Forces and potentials from energy bounds for ¹A₁g, ³T₁u and ¹T₁u in H₆⁴⁺ (regular octahedron, R = 2 bohr)

Two electrons move in the continuum around fixed nuclei: H(1) and H(2) are the poles of a regular octahedron with every edge R, and H(3), H(4), H(5) and H(6) go round its equator, where R = 2. In atomic units Ĥ = h₁ + h₂ + 1/r₁₂, with h = −∇²/2 − 1/r_H(1) − 1/r_H(2) − 1/r_H(3) − 1/r_H(4) − 1/r_H(5) − 1/r_H(6). Energies omit the nuclear repulsion, 12·1/2 + 3·1/2.828 ≈ 7.061. The point group is Oh, with H(1) at (0, 1.41, 0) and the others placed by symmetry. In each of the sectors ¹A₁g (totally symmetric), ³T₁u (transforming like z) and ¹T₁u, the levels are E₀ ≤ E₁ ≤ …, with each multiplet counted once. What does an enclosure of E₀ prove about the exact state?

Bounds are rounded outwards (lower ones and ρ down, upper ones up), and the factor 2λ + 2c − s is rounded up. Relative widths come from the printed numbers.

Certified lower bounds on the levels of h include −3.387 (1a₁g), −2.611 (1t₁u), −2.000 (1eg), −1.770 (2a₁g) and −1.355 (2t₁u). Their sums bound the levels of Ĥ, as the repulsion is positive. Bazley's projection, 1/r₁₂ ≥ (Q r₁₂ Q)⁻¹ with Q spanned by the pairs of 30 orbitals, restores part of it:

sector | some low configurations without repulsion | Bazley's E₀ ≥ | Bazley's E₁ ≥
¹A₁g | (1a₁g)² −6.774, (1t₁u)² −5.222, 1a₁g 2a₁g −5.157 | −6.153 | −4.722
³T₁u | 1a₁g 1t₁u −5.998, 1a₁g 2t₁u −4.742, 1t₁u 1eg −4.611 | −5.546 | −4.437
¹T₁u | 1a₁g 1t₁u −5.998, 1a₁g 2t₁u −4.742, 1t₁u 1eg −4.611 | −5.379 | −4.427

A normalized ψ of K correlated Gaussians has λ = ⟨Ĥ⟩ and r = (Ĥ − λ)ψ. Even with half its kinetic energy, h is certified to stay above −3.9. So with T the electrons' kinetic energy and any s > 0, Ĥ + c ≥ (T + s)/2 for c = 7.8 + s/2. Given ρ ≤ E₁ and μ ≥ ⟨r|(Ĥ + c)⁻¹|r⟩, the weighted Temple inequality bounds λ − E₀ by ε = μ(ρ + c)/(ρ − λ). Where Bazley's bound on E₀ is closer, ε is the distance to that. The part χ of ψ orthogonal to the exact state lies above ρ and has ⟨χ|Ĥ − E₀|χ⟩ ≤ ε, so ‖χ‖² ≤ b = ε/(ρ − λ) and ⟨χ|T|χ⟩ ≤ τ = 2ε + (2λ + 2c − s)b. By hydrogen's inequality ⟨χ|1/r|χ⟩ ≤ ‖χ‖‖∇χ‖, its 1/r₁₂ is at most √(bτ), and its Σ1/r over both electrons twice that. For an operator A ≥ 0, √⟨A⟩ obeys the triangle inequality, so the exact mean lies between the two values (√⟨ψ|A|ψ⟩ ± √⟨χ|A|χ⟩)², once the larger is divided by 1 − b. Each step is rounded outwards, with μ covering the rounding of λ, and each ± has one more unit in its last digit for the rounding of the root before it. Each Σ1/r is averaged over equivalent centres.

¹A₁g has ρ = −4.722, s = 1 and c = 8.3. Some smaller bases give:

K | λ | μ | ε | b | τ | √(T in ψ) ± √τ | exact T
4 | −6.1268 | 0.0112 | 0.0262 | 0.0187 | 0.116 | 1.115 ± 0.342 | [0.5, 2.2]
8 | −6.13050 | 0.00228 | 0.00580 | 0.00412 | 0.0254 | 1.117 ± 0.161 | [0.91, 1.65]
16 | −6.131250 | 0.000228 | 0.000579 | 0.000411 | 0.00254 | 1.1177 ± 0.0505 | [1.13, 1.37]

At K = 32 (55 s), λ = −6.1313252 and μ = 2.42×10⁻⁵. Rounding up, ε = 0.0000615, b = 0.0000615/1.4093252 = 4.37×10⁻⁵, τ = 2·0.0000615 + 3.34·4.37×10⁻⁵ = 0.000269 and √(bτ) = 0.000109.

A | mean in ψ | its root ± √(bound in χ) | exact mean | relative width
T | 1.24937 | 1.1178 ± 0.0166 | [1.212, 1.287] | 6.0%
1/r₁₂ | 0.58730 | 0.7664 ± 0.0106 | [0.571, 0.604] | 5.6%
Σ1/r_H(1) | 1.32800 | 1.1524 ± 0.0149 | [1.293, 1.363] | 5.3%

³T₁u has ρ = −4.437, s = 1 and c = 8.3. Some smaller bases give:

K | λ | μ | ε | b | τ | √(T in ψ) ± √τ | exact T
8 | −5.5309 | 0.00855 | 0.0151 | 0.0139 | 0.0934 | 1.305 ± 0.307 | [0.9, 2.7]
16 | −5.53396 | 0.00126 | 0.00444 | 0.00405 | 0.0273 | 1.306 ± 0.167 | [1.29, 2.18]
32 | −5.534381 | 0.000205 | 0.000722 | 0.000658 | 0.00444 | 1.3058 ± 0.0668 | [1.53, 1.89]

At K = 64 (51 s), λ = −5.5344503 and μ = 2.44×10⁻⁵. Rounding up, ε = 0.0000859, b = 0.0000859/1.0974503 = 7.83×10⁻⁵, τ = 2·0.0000859 + 4.54·7.83×10⁻⁵ = 0.000528 and √(bτ) = 0.000204.

A | mean in ψ | its root ± √(bound in χ) | exact mean | relative width
T | 1.70518 | 1.3058 ± 0.0231 | [1.64, 1.77] | 7.6%
1/r₁₂ | 0.44652 | 0.6682 ± 0.0144 | [0.427, 0.466] | 8.7%
Σ1/r_H(1) | 1.28102 | 1.1318 ± 0.0203 | [1.235, 1.328] | 7.3%

¹T₁u has ρ = −4.427, s = 1 and c = 8.3. Some smaller bases give:

K | λ | μ | ε | b | τ | √(T in ψ) ± √τ | exact T
8 | −5.3340 | 0.0110 | 0.0450 | 0.0497 | 0.336 | 1.285 ± 0.581 | [0.4, 3.7]
16 | −5.33799 | 0.00223 | 0.00949 | 0.0105 | 0.0708 | 1.286 ± 0.268 | [1.0, 2.5]
32 | −5.33872 | 0.000417 | 0.00178 | 0.00196 | 0.0133 | 1.286 ± 0.117 | [1.36, 1.98]

At K = 64 (56 s), λ = −5.338863 and μ = 4.51×10⁻⁵. Rounding up, ε = 0.000192, b = 0.000192/0.911863 = 0.000211, τ = 2·0.000192 + 4.93·0.000211 = 0.00143 and √(bτ) = 0.000550.

A | mean in ψ | its root ± √(bound in χ) | exact mean | relative width
T | 1.65381 | 1.2860 ± 0.0380 | [1.55, 1.76] | 13%
1/r₁₂ | 0.59336 | 0.7703 ± 0.0236 | [0.557, 0.631] | 12%
Σ1/r_H(1) | 1.26434 | 1.1244 ± 0.0333 | [1.19, 1.35] | 13%

The total energy E is E₀ ∈ [λ − ε, λ] plus the centres' own [7.0606, 7.0607]. The virial theorem gives the force on a uniform stretch, −R dE/dR = E + ⟨T⟩:

state | E | E + ⟨T⟩ | dE/dR | the frame tends to
¹A₁g | [0.9292, 0.9294] | [2.1412, 2.2164] | [−1.109, −1.070] | expand
³T₁u | [1.5260, 1.5263] | [3.1660, 3.2963] | [−1.649, −1.583] | expand
¹T₁u | [1.7215, 1.7219] | [3.2715, 3.4819] | [−1.75, −1.63] | expand

The exact means are ordered (with overlapping ones in braces) as follows.
T: ¹A₁g < {¹T₁u, ³T₁u}
1/r₁₂: ³T₁u < {¹T₁u, ¹A₁g}
Σ1/r_H(1): {¹T₁u, ³T₁u, ¹A₁g}